Barta's bound for the XXZ model on a polyhedron of 16 triangles and 6 quadrilaterals

For 16 spins 1/2, H = Σ (−SᵢˣSⱼˣ − SᵢʸSⱼʸ + SᵢᶻSⱼᶻ) over 36 bonds: the path 1–2–…–16, 1–3, 1–4, 1–5, 2–6, 2–8, 3–8, 3–15, 4–7, 4–16, 5–7, 6–8, 7–12, 9–11, 9–12, 9–15, 10–14, 10–15, 11–13, 12–16, 13–16, 14–16. Bound the lowest energy E with total Sᶻ = 0, and the step from E to the lowest energy with Sᶻ = 1.

Bounds are rounded outwards (lower ones down, upper ones up) unless marked “about”. Errors and the step's range come from the printed bounds.

Every exchange element is −1/2, though the graph has odd loops, so E ≥ min Hψ/ψ for any ψ > 0 on the 12,870 configurations with 8 spins down. If a counts antiparallel bonds, ψ = 1 has Hψ/ψ = 9 − a. As a is at most 28 and averages 36×2×8×8/(16×15) = 96/5, −19 ≤ E ≤ −10.200.

Take ψ = tᵃ with t = 1.21. Exchanging an antiparallel bond's spins adds −½t^(the change in a) to the diagonal energy. The worst configuration at each a:
a | configurations | down spins of the worst | Hψ/ψ
28 | 8 | {2,4,5,8,10,12,13,15} | −5 − ½(8t⁻² + 8t⁻³ + 12t⁻⁴) ≥ −12.789
26 | 32 | {2,4,5,8,10,11,12,15} | −4 − ½(2t² + 2t⁻¹ + 7t⁻² + 6t⁻³ + 6t⁻⁴ + 3t⁻⁶) ≥ −12.252
25 | 64 | {2,4,5,8,10,11,12,14} | −3.5 − ½(t³ + t + 1 + 4t⁻¹ + 9t⁻² + 4t⁻³ + 5t⁻⁴) ≥ −12.513
24 | 408 | {2,3,5,7,10,12,13,15} | −3 − ½(8 + 8t⁻¹ + 8t⁻²) ≥ −13.038
23 | 800 | {2,3,5,7,10,11,12,14} | −2.5 − ½(t² + 4t + 4 + 5t⁻¹ + 8t⁻² + t⁻³) ≥ −12.733
22 | 1176 | {2,3,4,7,10,11,12,14} | −2 − ½(6t + 8 + 6t⁻¹ + 2t⁻²) ≥ −12.793
21 | 1824 | {1,2,5,7,9,10,12,14} | −1.5 − ½(t³ + t² + 6t + 7 + 5t⁻¹ + t⁻²) ≥ −12.656
20 | 1998 | {3,4,7,8,10,11,13,14} | −1 − ½(16t + 4) ≥ −12.680
19 | 1664 | {1,2,5,6,10,11,12,14} | −0.5 − ½(7t³ + 6t + 2 + 3t⁻² + t⁻³) ≥ −12.638
18 | 1576 | {1,2,4,7,9,10,11,12} | −½(4t⁴ + 2t³ + 2t² + 2t + 4 + 4t⁻¹) ≥ −12.386
17 | 1280 | {1,2,5,7,9,10,11,12} | 0.5 − ½(t⁶ + 3t⁴ + 3t³ + t² + 3t + 3 + 2t⁻¹ + t⁻²) ≥ −12.157
16 | 878 | {1,2,5,6,10,11,13,14} | 1 − ½(16t³) ≥ −13.173
15 | 608 | {1,5,6,7,9,10,11,12} | 1.5 − ½(t⁶ + 3t⁴ + 4t³ + 4t² + t + 1 + t⁻¹) ≥ −11.275
14 | 296 | {1,4,5,7,9,10,11,12} | 2 − ½(10t⁴ + 4t³) ≥ −12.262
13 | 96 | {1,2,3,6,8,9,10,11} | 2.5 − ½(t⁶ + 4t⁴ + 3t³ + 4t² + t) ≥ −9.547
12 | 72 | {2,6…12} | 3 − ½(4t⁶ + 4t⁴ + 4t³) ≥ −11.108
11 | 64 | {1…5,7,8,9} | 3.5 − ½(t⁸ + t⁶ + t⁴ + 3t + 4 + t⁻¹) ≥ −5.667
10 | 24 | {1…6,8,9} | 4 − ½(2t⁶ + 2t² + 4t + 2) ≥ −4.023
4 | 2 | {1…8} | 7 − ½(4t⁸) ≥ −2.190
So E ≥ −13.173. Raising t worsens the row a = 16, and lowering it a = 24. Numerically, those values of a hold 0.47% and 16% of the true state's weight.

For comparison, H is half the sum of the stars of 4 and 5 bonds around every site, with the minima −(4 + 2)/4 and −(5 + 2)/4, so E ≥ ½(−8×1.5 − 8×1.75) = −13.

The eigenvector certifies −11.93514 ≤ E ≤ −11.93513. Barta's and Rayleigh's bounds, each optimized, with parameters counted after symmetry and errors relative to that upper end:
  tᵃ (1 parameter): −13.061 (9.4%) and −11.757 (1.5%)
  a factor per bond (4 parameters): −12.834 (7.5%) and −11.802 (1.1%)
  + pairs at distance 2 (9 parameters, 0.2 s): −12.520 (4.9%) and −11.919 (0.14%)
  + all pairs (12 parameters, 0.2 s): −12.506 (4.8%) and −11.919 (0.14%)
Rayleigh's best t is about 1.269, and at its unrounded value Barta's bound is about −15.3.

With 7 spins down, such functions give [−12.009, −11.5434]. So by them alone the step lies between −12.009 + 11.919 = −0.09 and −11.5434 + 12.506 = 0.9626, which doesn't even show its sign. That sector's eigenvector certifies [−11.55173, −11.55172], and the two eigenvectors narrow the difference to [0.3834, 0.38342].